A particle in a polyiamond of 26 triangles

·· ·· ·· ·· ▲A ·· ·· ··
▼B ▲C ▼D ▲E ▼F ▲G ▼H ▲I
▲J ▼K ▲L ▼M ▲N ▼O ▲P ··
▼Q ▲R ▼S ▲T ▼U ▲V ▼W ▲X
·· ·· ·· ·· ▲Y ▼Z ·· ··

These equilateral triangles of side 1 are joined along their common edges. Bound the lowest eigenvalue λ₁ of the continuum −∇² with hard walls. Where is the particle?

Bounds are rounded outwards (lower ones down, upper ones up), and the tabulated levels μ are rounded down. Gaps come from the printed bounds.

The area is 13√3/2, so Faber–Krahn gives λ₁ ≥ 1.613. Along the three lattice directions, chord lengths ℓ are at most (4, 4, 4) in E, F and M; (4, 4, 3) in D, G, L, N, O, P, S, U, V and W; (4, 3, 3) in C, K and T. Each chord costs at least π²/ℓ², |∇ψ|² is 2/3 of the three squared derivatives' sum, and no triangle, listed or not, has a smaller Σ1/ℓ² than the first, so λ₁ ≥ (2π²/3)(1/16 + 1/16 + 1/16) ≥ 1.233.

Crouzeix–Raviart functions are linear on each triangle and match only at edge midpoints. Their lowest level μ obeys μu = 16u − 4s, where s sums u over the other edges of an edge's two triangles. By Collatz–Wielandt, the largest s/u for any positive u on the 30 inner edges bounds μ from below:

edge | u | s | s/u ≤
AF | 33 | 61 + 54 = 115 | 3.485
BC | 21 | 32 + 42 = 74 | 3.524
CD | 32 | 21 + 42 + 49 = 112 | 3.500
CK | 42 | 21 + 32 + 33 + 62 = 148 | 3.524
DE | 49 | 32 + 61 + 80 = 173 | 3.531
EF | 61 | 33 + 49 + 80 + 54 = 216 | 3.541
EM | 80 | 49 + 61 + 83 + 90 = 283 | 3.538
FG | 54 | 33 + 61 + 36 + 61 = 191 | 3.538
GH | 36 | 54 + 61 + 11 = 126 | 3.500
GO | 61 | 54 + 36 + 78 + 48 = 216 | 3.541
HI | 11 | 36 | 3.273
JK | 33 | 42 + 13 + 62 = 117 | 3.546
JQ | 13 | 33 + 13 = 46 | 3.539
KL | 62 | 42 + 33 + 83 + 62 = 220 | 3.549
LM | 83 | 80 + 62 + 62 + 90 = 294 | 3.543
LS | 62 | 62 + 83 + 33 + 41 = 219 | 3.533
MN | 90 | 80 + 83 + 78 + 77 = 318 | 3.534
NO | 78 | 61 + 90 + 77 + 48 = 276 | 3.539
NU | 77 | 90 + 78 + 49 + 54 = 271 | 3.520
OP | 48 | 61 + 78 + 30 = 169 | 3.521
PW | 30 | 48 + 37 + 19 = 104 | 3.467
QR | 13 | 13 + 33 = 46 | 3.539
RS | 33 | 62 + 13 + 41 = 116 | 3.516
ST | 41 | 62 + 33 + 49 = 144 | 3.513
TU | 49 | 77 + 41 + 54 = 172 | 3.511
UV | 54 | 77 + 49 + 37 + 28 = 191 | 3.538
VW | 37 | 30 + 54 + 28 + 19 = 131 | 3.541
VZ | 28 | 54 + 37 + 8 = 99 | 3.536
WX | 19 | 30 + 37 = 67 | 3.527
YZ | 8 | 28 | 3.500

So μ ≥ 16 − 4×110/31 = 56/31, from KL. Liu's bound 1/λ₁ ≤ 1/μ + (0.1893h)² allows for what such functions miss on triangles of side h. With h = 1 it gives λ₁ ≥ 1.696. From above, take a continuous piecewise linear ψ with these values on the lattice with h = 1/2, where dots lie on the wall:

                     ·
                   ·   ·
 ·   ·   ·   ·   ·   4   ·   ·   ·
   ·   3   7  10  11   9   4   1   ·
     ·   9  15  18  16  10   ·   ·   ·
   ·   8  15  20  20  16   8   ·
 ·   4  11  16  18  17  12   6   ·
   ·   4   8  10  10   9   6   2   ·
     ·   ·   ·   ·   ·   3   ·   ·   ·
                   ·   1   ·
                 ·   ·   ·

With Σψ² = 4385 and Σψψ′ = 11348 over neighbouring pairs, λ₁ ≤ 32(13155 − 11348)/(13155 + 11348) ≤ 2.360. On finer meshes, the same two methods give:

h | edges | μ | lower | upper | gap/upper | time
1/2 | 138 | 2.072 | 2.034 | 2.350 | 13% | 8 ms
1/4 | 588 | 2.1424 | 2.132 | 2.238 | 4.7% | 20 ms
1/8 | 2424 | 2.168 | 2.165 | 2.203 | 1.7% | 40 ms
1/16 | 9840 | 2.177 | 2.176 | 2.191 | 0.68% | 0.4 s (also bounding λ₂ to λ₅)

Given λ₂ ≥ 4.57 from the last mesh, Lehmann–Goerisch with 2553 quartic functions narrows this to 2.183769 ≤ λ₁ ≤ 2.183823.

From the largest down, the probabilities in the best trial state, and in brackets those of the Crouzeix–Raviart eigenvector at h = 1 (both uncertified), are M 16.3% (14.5%), N 14.3% (13.4%), L 12.3% (9.9%), E 8.1% (8.5%), U 7.4% (7.4%), O 7.1% (8.0%), S 5.8% (4.4%), K 5.3% (4.6%), G 3.6% (5.2%), F 3.5% (5.1%), T 3.0% (2.7%), C 2.4% (2.2%) and the other 14 together 10.9% (14.1%).